4 to 72 fermions held together by a linear potential

N identical fermions move in the three-dimensional continuum at zero total momentum, with H = Σpᵢ²/2m + Σv(rᵢⱼ) over all pairs and v(r) = r. Units are ħ = m = 1. They have three spin states. Bound the bottom E of the spectrum when these hold 2 + 1 + 1, 4 + 3 + 3, 7 + 6 + 4 or 35 + 33 + 4 particles.

Bounds are rounded outwards (lower ones down, upper ones up), with each boson energy in the summary rounded up. Gaps come from the printed numbers.

Pairs. At zero total momentum H is the sum over pairs of ap² + v with a = 2/N (Hall–Post), so an even pair is above that operator's lowest even level, and an odd pair above its lowest odd one. Even pairs outnumber odd ones by at most Σ(column − row) over the Young diagram whose columns are the spin populations.
Stars. H is also half the sum, over each choice of a central particle, of the others moving independently around it in ap² + v with a = 1/(N − 1) (Lévy-Leblond). They must fill its levels by Pauli's rule. Let Fₙ be the sum of the lowest n states; labels such as 1p count the levels within a partial wave. A spin state with n particles then contributes [(N − n)Fₙ + nFₙ₋₁]/2.
Upper bounds come from determinants of oscillator orbitals, the lowest being exp(−r²/2s), filled in the order x, y, z, xx, xy, xz, yy, …. With Q quanta, their internal kinetic energy is (Q + (3/2)(N − 1))/2s, and their potential energy is a sum of Talmi integrals Iₖ, the means of v in the densities r²ᵏ exp(−r²/2s). As v is concave in r², any tangent α + λr² lies above it, and that solvable problem bounds E from the same side (envelope theory).

N = 2 + 1 + 1. At a = 1/2 the even and odd levels are at least 1.855 and 2.667. The diagram gives 2, so at least 2 of the 6 pairs are odd, and E ≥ 4 × 1.855 + 2 × 2.667 ≥ 12.75. At a = 1/3 the lowest states are at or above 1.621 (1s) and 2.330 (1p ×3), so E ≥ F₂ + 4 F₁ = 1 × 3.951 + 4 × 1.621 ≥ 10.43. The determinant has Q = 1 and ⟨H⟩ = 2.75/s + 4I₀ + 2I₁. At s = 0.644, I₀, I₁, … ≈ 1.281, 1.707, so ⟨H⟩ ≈ 4.27 + 8.54 and E ≤ 12.81. The tangent at r = 1.5 has α ≈ 0.7500 and λ ≈ 0.3333, so E ≤ 6α + 5.5√(8λ) ≤ 13.49.

N = 4 + 3 + 3. At a = 1/5 the even and odd levels are at least 1.367 and 1.965. The diagram gives −3, so at least 24 of the 45 pairs are odd, and E ≥ 21 × 1.367 + 24 × 1.965 ≥ 75.86. At a = 1/9 the lowest states are at or above 1.124 (1s) and 1.615 (1p ×3), so E ≥ 3 F₄ + 9 F₃ + 3 F₂ = 3 × 5.969 + 9 × 4.354 + 3 × 2.739 ≥ 65.31. The determinant has Q = 7 and ⟨H⟩ = 10.25/s + 17I₀ + 21I₁ + 7I₂. At s = 0.374, I₀, I₁, … ≈ 0.97590, 1.3012, 1.5614, so ⟨H⟩ ≈ 27.41 + 54.85 and E ≤ 82.26. The tangent at r = 1.27 has α ≈ 0.6350 and λ ≈ 0.3937, so E ≤ 45α + 20.5√(20λ) ≤ 86.10.

N = 7 + 6 + 4. At a = 2/17 the even and odd levels are at least 1.145 and 1.647. The diagram gives −28, so at least 82 of the 136 pairs are odd, and E ≥ 54 × 1.145 + 82 × 1.647 ≥ 196.8. At a = 1/16 the lowest states are at or above 0.927 (1s), 1.333 (1p ×3), 1.622 (2s) and 1.685 (1d ×5), so E ≥ 5 F₇ + 9 F₆ + 3 F₅ + 6.5 F₄ + 2 F₃ = 5 × 9.918 + 9 × 8.233 + 3 × 6.548 + 6.5 × 4.926 + 2 × 3.593 ≥ 182.5. The determinant has Q = 19 and ⟨H⟩ = 21.5/s + (2355/64)I₀ + (1061/16)I₁ + (233/32)I₂ + (349/16)I₃ + (243/64)I₄. At s = 0.277, I₀, I₁, … ≈ 0.83987, 1.1198, 1.3438, 1.5358, 1.7064, so ⟨H⟩ ≈ 77.62 + 154.92 and E ≤ 232.6. The tangent at r = 1.19 has α ≈ 0.5950 and λ ≈ 0.4202, so E ≤ 136α + 43√(34λ) ≤ 243.5.

N = 35 + 33 + 4. At a = 1/36 the even and odd levels are at least 0.708 and 1.017. The diagram gives −1088, so at least 1822 of the 2556 pairs are odd, and E ≥ 734 × 0.708 + 1822 × 1.017 ≥ 2372. At a = 1/71 the lowest states are at or above 0.564 (1s), 0.811 (1p ×3), 0.987 (2s), 1.025 (1d ×5), 1.179 (2p ×3), 1.219 (1f ×7), 1.333 (3s), 1.359 (2d ×5) and 1.399 (1g ×9), so E ≥ 18.5 F₃₅ + 17.5 F₃₄ + 19.5 F₃₃ + 16.5 F₃₂ + 34 F₄ + 2 F₃ = 18.5 × 41.898 + 17.5 × 40.499 + 19.5 × 39.100 + 16.5 × 37.701 + 34 × 2.997 + 2 × 2.186 ≥ 2974. The determinant has Q = 205 and ⟨H⟩ ≈ 155.75/s + 7073 √s. At s = 0.125, ⟨H⟩ ≈ 1246 + 2501 and E ≤ 3747. The tangent at r = 1.02 has α ≈ 0.5100 and λ ≈ 0.4902, so E ≤ 2556α + 311.5√(144λ) ≤ 3921.

Summary. The first bound puts every pair in the even level. The gap is between the best lower bound and the upper one, relative to the trial state's kinetic energy.
N | no Pauli rule | parity | stars | upper bound | gap
2 + 1 + 1 | 11.13 | 12.75 | 10.43 | 12.81 | 1.4% (parity)
4 + 3 + 3 | 61.51 | 75.86 | 65.31 | 82.26 | 23% (parity)
7 + 6 + 4 | 155.7 | 196.8 | 182.5 | 232.6 | 46% (parity)
35 + 33 + 4 | 1809 | 2372 | 2974 | 3747 | 62% (stars)
Subtracting the energy of a Gaussian state of as many bosons proves that antisymmetry costs at least 12.75 − 11.17 = 1.58 for N = 4, 75.86 − 61.71 = 14.15 for N = 10, 196.8 − 156.3 = 40.5 for N = 17 and 2974 − 1816 = 1158 for N = 72.